Ground-state bootstrap of a Fermi–Pasta–Ulam–Tsingou chain with fixed ends

On the whole of ℝ², with ħ = 1, H = 0.25p_x² + 0.5p_y² + V and
  V = [x² + (y − x)² + y²] + 0.1[x³ + (y − x)³ − y³] + 0.25[x⁴ + (y − x)⁴ + y⁴] − 0.5y².
Bound the ground energy E₀ on both sides.

Bounds, including derived ones, are rounded outwards (lower ones down, upper ones up). Widths, growth factors and percentages come from the printed numbers, and keep two significant digits.

Expanded, V = 0.5x⁴ − x³y + 1.5x²y² − xy³ + 0.5y⁴ + 0.3x²y − 0.3xy² + 2x² − 2xy + 1.5y². The partial derivatives of V are
  V_x = 2x³ − 3x²y + 3xy² − y³ + 0.6xy − 0.3y² + 4x − 2y
  V_y = −x³ + 3x²y − 3xy² + 2y³ + 0.3x² − 0.6xy − 2x + 3y
Stationarity, ⟨[H, O]⟩ = 0, gives
  O = xp_x: ⟨p_x²⟩ = 4⟨x⁴⟩ − 6⟨x³y⟩ + 6⟨x²y²⟩ − 2⟨xy³⟩ + 1.2⟨x²y⟩ − 0.6⟨xy²⟩ + 8⟨x²⟩ − 4⟨xy⟩
  O = yp_y: ⟨p_y²⟩ = −⟨x³y⟩ + 3⟨x²y²⟩ − 3⟨xy³⟩ + 2⟨y⁴⟩ + 0.3⟨x²y⟩ − 0.6⟨xy²⟩ − 2⟨xy⟩ + 3⟨y²⟩
  O = p_x: 2⟨x³⟩ − 3⟨x²y⟩ + 3⟨xy²⟩ − ⟨y³⟩ + 0.6⟨xy⟩ − 0.3⟨y²⟩ + 4⟨x⟩ − 2⟨y⟩ = 0
  O = p_y: −⟨x³⟩ + 3⟨x²y⟩ − 3⟨xy²⟩ + 2⟨y³⟩ + 0.3⟨x²⟩ − 0.6⟨xy⟩ − 2⟨x⟩ + 3⟨y⟩ = 0
So E₀ = ⟨ε⟩, with ε = 1.5x⁴ − 3x³y + 4.5x²y² − 3xy³ + 1.5y⁴ + 0.75x²y − 0.75xy² + 4x² − 4xy + 3y².

Every state has ⟨O†O⟩ ≥ 0, and the ground state also has ⟨O†[H, O]⟩ ≥ 0, as O cannot lower its energy. For O = ∂_x + W, with a polynomial W, these are ⟨P⟩ ≥ 0 and ⟨N⟩ ≥ 0, where
  P = 2xV_x + W² − W_x, N = ½V_xx − 2WV_x + 0.25W_x² + 0.5W_y², and likewise in the other variables, with their own ⟨p²⟩ from above as the first term of P.

From below:
  O = ∂_x − 0.02 + 2.9x − 0.72y + 0.03x² + 0.1xy − 0.07y²: P₁ = 4.0009x⁴ − 5.994x³y + 6.0058x²y² − 2.014xy³ + 0.0049y⁴ + 0.174x³ + 1.7368x²y − 1.15xy² + 0.1008y³ + 16.4088x² − 8.18xy + 0.5212y² − 0.176x − 0.0712y − 2.8996
  O = ∂_y − 0.72x + 1.9y + 0.05x² − 0.08xy − 0.02y²: P₂ = 0.0025x⁴ − 1.008x³y + 3.0044x²y² − 2.9968xy³ + 2.0004y⁴ − 0.072x³ + 0.6052x²y − 0.8752xy² − 0.076y³ + 0.5184x² − 4.736xy + 6.61y² + 0.08x + 0.04y − 1.9
  ε − 0.25P₁ − 0.5P₂ = 0.498525x⁴ − 0.9975x³y + 1.49635x²y² − 0.9981xy³ + 0.498575y⁴ − 0.0075x³ + 0.0132x²y − 0.0249xy² + 0.0128y³ − 0.3614x² + 0.413xy − 0.4353y² + 0.004x − 0.0022y + 1.6749
This equals 1.574 + vᵀGv, where the positive pivots of G's Gaussian elimination show that it is a sum of squares:
  v = (y², xy, x², y, x, 1), G = [0.498575, −0.49905, 0.442, 0.0064, −0.0065, −0.219; −0.49905, 0.61235, −0.49875, −0.00595, 0.0057, 0.212; 0.442, −0.49875, 0.498525, 0.0009, −0.00375, −0.195; 0.0064, −0.00595, 0.0009, 0.0027, −0.0055, −0.0011; −0.0065, 0.0057, −0.00375, −0.0055, 0.0286, 0.002; −0.219, 0.212, −0.195, −0.0011, 0.002, 0.1009], pivots ≈ 0.50, 0.11, 0.079, 0.0024, 0.016, 0.0027
Hence E₀ ≥ 1.574.

Give weight 1 to x and y and weight 2 to each momentum. Both conditions, for all O up to a total weight, and stationarity, for products of two such O, form a semidefinite program in the moments. Its least and greatest ⟨H⟩ bound E₀, and its duals are checked exactly. The width between the bounds is relative to the zero-point energy, E₀ − min V ≈ 1.67.

constraints | free moments | lower | upper | width | seconds
⟨V⟩ with position moments only | 14 | −0.0001 | none | — | 0.01
weight 2, without ⟨O†[H, O]⟩ ≥ 0 | 11 | 1.592 | none | — | 0.02
weight 2 (8 operators) | 15 | 1.592 | 1.79 | 0.12 | 0.03
weight 3 (16 operators) | 33 | 1.67354 | 1.6770 | 0.0021 | 0.1
weight 4 (30 operators) | 50 | 1.67370771 | 1.6737108 | 1.9×10⁻⁶ | 0.6
weight 5 (50 operators) | 83 | 1.67370790 | 1.67370791 | 6.0×10⁻⁹ | 3

Trial states give E₀ ≤ 1.768 (Hartree product) and E₀ ≤ 1.67370791 (44 oscillator states a variable). The bootstrap's upper bound passes the first at weight 3.

With constraints left out at weight 3, each bound's distance from the opposite end of the best interval, [1.67370790, 1.67370791], grows by the factor in brackets:

restriction | lower | upper
momenta appear in no product | 1.6725 (×7.2) | 1.764 (×27)
⟨O†O⟩ only without momenta | 1.01 (×4000) | 1.756 (×25)
⟨O†O⟩ only to weight 2 | 1.592 (×490) | 1.763 (×27)
no O of weight 3 acts on x | 1.655 (×110) | 1.713 (×12)
no O of weight 3 acts on y | 1.616 (×340) | 1.741 (×20)

The same constraints bound other means. The further columns are uncertified.

mean of | certified at weight 3 | a loose optimum at weight 2, without ⟨O†[H, O]⟩ ≥ 0 | Hartree product state
x | [0.00772, 0.00852] | 0.0098 | 0.011
y | [0.0015, 0.0034] | 0.0033 | −0.0022
x² | [0.17891, 0.17956] | 0.19 | 0.15
y² | [0.2650, 0.2671] | 0.29 | 0.23
xy | [0.06812, 0.06891] | 0.072 | 0 within 10⁻⁴
x⁴ | [0.0941, 0.0965] | 0.070 | 0.066
p_x² | [1.5480, 1.5515] | 1.47 | 1.67

The covariance of x and y is in [0.06809, 0.06890], so they are correlated. The variance of x is at least 0.178, so the dipole sum rule makes its polarizability at least 8 × 0.178² ≥ 0.253. A Gaussian with variances 0.15 and 0.23, centred at (0.01, 0), gives E₀ ≤ 1.7696, above the best upper bound by 5.7% of the zero-point energy.